Two strictly correlated electrons in a Gaussian cloud with a dome-shaped core

In continuous three-dimensional space, two electrons have a density ρ that is the sum of a part ∝ √(1 − r²/4) for r < 2, holding 0.25, and a part ∝ exp(−r²/4), holding 1.75. Pairs at distance d repel with w = exp(−d/2)/d. V is the least mean repulsion of any plan, a joint distribution of the two positions with density ρ.

Bounds on the repulsion are rounded outwards (lower ones down, upper ones up). Gaps come from the printed numbers.

The distance is at most r₁ + r₂, with equality on opposite sides of the centre. Its mean is therefore at most ∫rρ ≈ 0.25·1.358 + 1.75·2.257 ≈ 4.289, and as w is falling and convex, V ≥ w(∫rρ) ≥ 0.0273. Convexity also makes it best to match small radii with large ones, since swapping partners brings two distances closer together whenever one pair has both larger radii. With N(r) the mean number within r, the optimal plan has N(r₁) = t and N(r₂) = 2 − t, for t uniform in (0, 1). The two radii meet at r = 2.00.

To bound its energy, cut t into K equal slices. Since w is convex, a pair's mean repulsion in a slice is at least w at its mean distance (Jensen), and at most the chord of w there, drawn across all distances that the positions' ranges allow (w at the least, if they are unbounded). For K = 5, with the chords from unrounded radii:
t | inner radius | outer radius | mean distance | repulsion ≥ | ≤
0 to 0.2 | 0 to 1.02 | 3.45 to ∞ | 0.7511 + 4.013 | 0.0193 | 0.0518
0.2 to 0.4 | 1.02 to 1.32 | 2.94 to 3.45 | 1.179 + 3.174 | 0.0260 | 0.0274
0.4 to 0.6 | 1.32 to 1.56 | 2.58 to 2.94 | 1.45 + 2.75 | 0.0291 | 0.0300
0.6 to 0.8 | 1.56 to 1.78 | 2.28 to 2.58 | 1.670 + 2.429 | 0.0314 | 0.0321
0.8 to 1 | 1.78 to 2.00 | 2.00 to 2.28 | 1.887 + 2.141 | 0.0331 | 0.0338

Averaging over the slices, with the last upper bound standing for V in gap/V:
K | V ≥ | V ≤ | gap/V | time
1 | 0.0273 | 0.1836 | 560% | <0.01 s
2 | 0.0276 | 0.0640 | 130% | <0.01 s
5 | 0.02778 | 0.03502 | 26% | 0.01 s
20 | 0.02790 | 0.02867 | 2.8% | 0.04 s
100 | 0.027922 | 0.027988 | 0.24% | 0.2 s
500 | 0.0279240 | 0.0279307 | 0.024% | 0.9 s

The dual certificate is the Kantorovich potential u, with u′(r) = w′(r + f), where f is the partner's radius, and u(∞) = 0. Then u(r₁) + u(r₂) − w(d) is greatest on the plan, where it equals 0.0982, so V = ∫ρu − 0.0982. Uncertified values:
r | N(r) | f | w(r + f) | u(r) | u(f)
0.36 | 0.010 | 5.01 | 0.0127 | 0.0963 | 0.0146
0.62 | 0.049 | 4.263 | 0.0178 | 0.0935 | 0.0225
0.92 | 0.152 | 3.63 | 0.0226 | 0.0891 | 0.0317
1.2 | 0.311 | 3.137 | 0.0264 | 0.0841 | 0.0404
1.4 | 0.461 | 2.82 | 0.0287 | 0.0801 | 0.0468
1.6 | 0.635 | 2.527 | 0.0308 | 0.0757 | 0.0532
1.7 | 0.727 | 2.387 | 0.0317 | 0.0734 | 0.0565
1.9 | 0.913 | 2.12 | 0.0333 | 0.0685 | 0.0629
2.1 | 1.071 | 1.918 | 0.0334 | 0.0635 | 0.0681
2.4 | 1.282 | 1.69 | 0.0316 | 0.0562 | 0.0736
2.9 | 1.580 | 1.35 | 0.0281 | 0.0451 | 0.0812
3.6 | 1.842 | 0.9344 | 0.0228 | 0.0321 | 0.0889